Building a superpotential for a donor with a Gaussian central cell, one function at a time

In the continuum in three dimensions, H = −½∇² + V(r) in atomic units, with V(r) = −1/r − 2e^(−4r²). Bound the lowest level E with ℓ = 0 and with ℓ = 1 by factorizing H. Errors are relative to the binding energy.

Bounds are rounded outwards (lower ones down, upper ones up). Errors come from the printed numbers, unless stated otherwise.

For ℓ = 0 and any φ(r), let A = d/dr − 1/r + φ. On reduced radial functions H = ½A†A + L, where L = V + ½(φ′ + 2φ/r − φ²), so E ≥ inf L (Barta), as A†A ≥ 0. If the solution of Au = 0 has a finite norm and energy, it gives the upper bound ⟨L⟩. Maximizing inf L is a convex problem. Of 27 candidate terms, each step adds the one that does best and can be rounded and proved in interval arithmetic, with near ties going to the shorter formula. A few of the others, picked by rank, are compared with it, using unrounded and uncertified optima. The tables give each step's bounds, L at a few radii, and the time to round and prove the lower bound. Errors are measured from the middle of the node count's interval.

1. Alone, 1/(5 + r) leaves an error of 27%. Using e^(−0.2r) instead would make it 1.1 times as large, and using a constant instead would make it 1.5 times as large. With φ = 9.8/(5 + r), L = −1/r + 9.8/(r(5 + r)) − 52.92/(5 + r)² − 2e^(−4r²) ≥ −0.924, tightest at r ≈ 0.53 and 1.5. Here u = r (5 + r)^(−9.8).
2. Adding e^(−5r) removes 56% of the error. That gain would be 95% as large with 1/(0.2 + r), 45% with r e^(−0.25r²) and under 1% with 1/r. With φ = 9/(5 + r) − 0.8e^(−5r), L = −1/r + 9/(r(5 + r)) − 45/(5 + r)² − 0.8e^(−5r)/r + 2e^(−5r) + 7.2e^(−5r)/(5 + r) − 0.32e^(−10r) − 2e^(−4r²) ≥ −0.814, tightest at r ≈ 0.52 and 1.5. Here u = r (5 + r)⁻⁹ exp(−0.16e^(−5r)).
3. Adding r/(0.04 + r²) removes 48% of the error. That gain would be 84% as large with r e^(−5r), 29% with e^(−2r) and 16% with a constant. With φ = 9.2/(5 + r) − 0.8e^(−5r) − 0.09r/(0.04 + r²), L = −1/r + 9.2/(r(5 + r)) − 0.135/(0.04 + r²) − 46.92/(5 + r)² + 0.828r/((5 + r)(0.04 + r²)) + 0.08595r²/(0.04 + r²)² − 0.8e^(−5r)/r + 2e^(−5r) + 7.36e^(−5r)/(5 + r) − 0.072r e^(−5r)/(0.04 + r²) − 0.32e^(−10r) − 2e^(−4r²) ≥ −0.773, tightest at r ≈ 0.43 and 1.6.
4. Adding r e^(−0.25r²) removes 38% of the error. That gain would be 51% as large with e^(−2r). With φ = 11/(5 + r) − 0.9e^(−5r) − 0.183r/(0.04 + r²) − 0.278r e^(−0.25r²), φ′ = −11/(5 + r)² + 4.5e^(−5r) + 4.575(1 + 5r)(5r − 1)/(1 + 25r²)² + 0.139(r² − 2)e^(−0.25r²) and L ≥ −0.756, tightest at r ≈ 0.53 and 1.3.
5. Adding r e^(−25r²) removes 40% of the error. That gain would be 47% as large with r/√(0.25 + r²). With φ = 11/(5 + r) − 1.1e^(−5r) − 0.183r/(0.04 + r²) − 0.3r e^(−0.25r²) + 0.74r e^(−25r²), φ′ = −11/(5 + r)² + 5.5e^(−5r) + 4.575(1 + 5r)(5r − 1)/(1 + 25r²)² + 0.15(r² − 2)e^(−0.25r²) + (0.74 − 37r²)e^(−25r²) and L ≥ −0.745, tightest at r ≈ 0.12, 0.34, 0.50 and 1.2.

A validated node count gives −0.728245 < E < −0.728244.
step | lower | error | upper | error | L(0.1) | L(0.47) | L(0.96) | L(1.7) | L(4) | time
1 | −0.924 | 27% | −0.681 | 6.5% | 5.260 | −0.911 | −0.869 | −0.907 | −0.631 | 10 ms
2 | −0.814 | 12% | −0.7233 | 0.68% | 1.095 | −0.806 | −0.766 | −0.800 | −0.556 | 20 ms
3 | −0.773 | 6.1% | −0.72725 | 0.14% | −0.687 | −0.768 | −0.702 | −0.771 | −0.554 | 50 ms
4 | −0.756 | 3.8% | −0.72792 | 0.045% | −0.573 | −0.749 | −0.739 | −0.734 | −0.674 | 70 ms
5 | −0.745 | 2.3% | −0.72792 | 0.045% | −0.717 | −0.744 | −0.732 | −0.719 | −0.671 | 0.1 s

Refitting without one term multiplies the final unrounded error by 16 (1/(5 + r)), 3.3 (e^(−5r)), 4.3 (r/(0.04 + r²)), 2.6 (r e^(−0.25r²)) and 1.7 (r e^(−25r²)). At step 5 the dual optimum (uncertified), the lowest-energy distribution that these terms can't rule out, puts probabilities 0.018, 0.104, 0.191 and 0.687 at r ≈ 0.116, 0.323, 0.535 and 1.21. Its ⟨r⟩ ≈ 0.969 and ⟨V⟩ ≈ −1.70 compare with the true 1.10 and −1.70.

For ℓ = 1, L = V + ½(φ′ + 4φ/r − φ²).

1. Alone, e^(−0.05r) leaves an error of 22%. Using 1/(20 + r) instead would make it about the same, and using 1/√r instead would make it 1.4 times as large. With φ = 0.76e^(−0.05r), L = −1/r + 1.52e^(−0.05r)/r − 0.019e^(−0.05r) − 0.2888e^(−0.1r) − 2e^(−4r²) ≥ −0.154, tightest at r ≈ 5.2.
2. Adding r/(4 + r²) removes 83% of the error. That gain would be 68% as large with r e^(−r²). With φ = 0.93e^(−0.05r) − 1.23r/(4 + r²), L = −1/r + 1.86e^(−0.05r)/r − 0.02325e^(−0.05r) − 0.43245e^(−0.1r) − 3.075/(4 + r²) + 1.1439r e^(−0.05r)/(4 + r²) + 0.47355r²/(4 + r²)² − 2e^(−4r²) ≥ −0.1308, tightest at r ≈ 6.2.
3. Adding r e^(−0.04r²) removes 39% of the error. That gain would be 52% as large with r e^(−0.2r). With φ = 0.9e^(−0.05r) − 0.95r/(4 + r²) − 0.016r e^(−0.04r²), φ′ = −0.045e^(−0.05r) + 0.95(2 + r)(r − 2)/(4 + r²)² + 0.00064(2r² − 25)e^(−0.04r²) and L ≥ −0.1289, tightest at r ≈ 2.5 and 6.1.

A validated node count gives −0.12595 < E < −0.12594.
step | lower | error | upper | error | L(1) | L(2.7) | L(4.6) | L(7.2) | L(10) | time
1 | −0.154 | 22% | u ∉ L² | – | 0.130 | −0.116 | −0.152 | −0.145 | −0.126 | 10 ms
2 | −0.1308 | 3.9% | u ∉ L² | – | −0.0592 | −0.1252 | −0.1278 | −0.1297 | −0.1189 | 40 ms
3 | −0.1289 | 2.3% | u ∉ L² | – | −0.0324 | −0.1288 | −0.1283 | −0.1283 | −0.1201 | 60 ms

At step 3 the dual optimum (uncertified), the lowest-energy distribution that these terms can't rule out, puts probabilities 0.0010, 0.3944 and 0.6046 at r ≈ 0.484, 2.53 and 5.95. Its ⟨r⟩ ≈ 4.60 and ⟨V⟩ ≈ −0.260 compare with the true 4.94 and −0.255.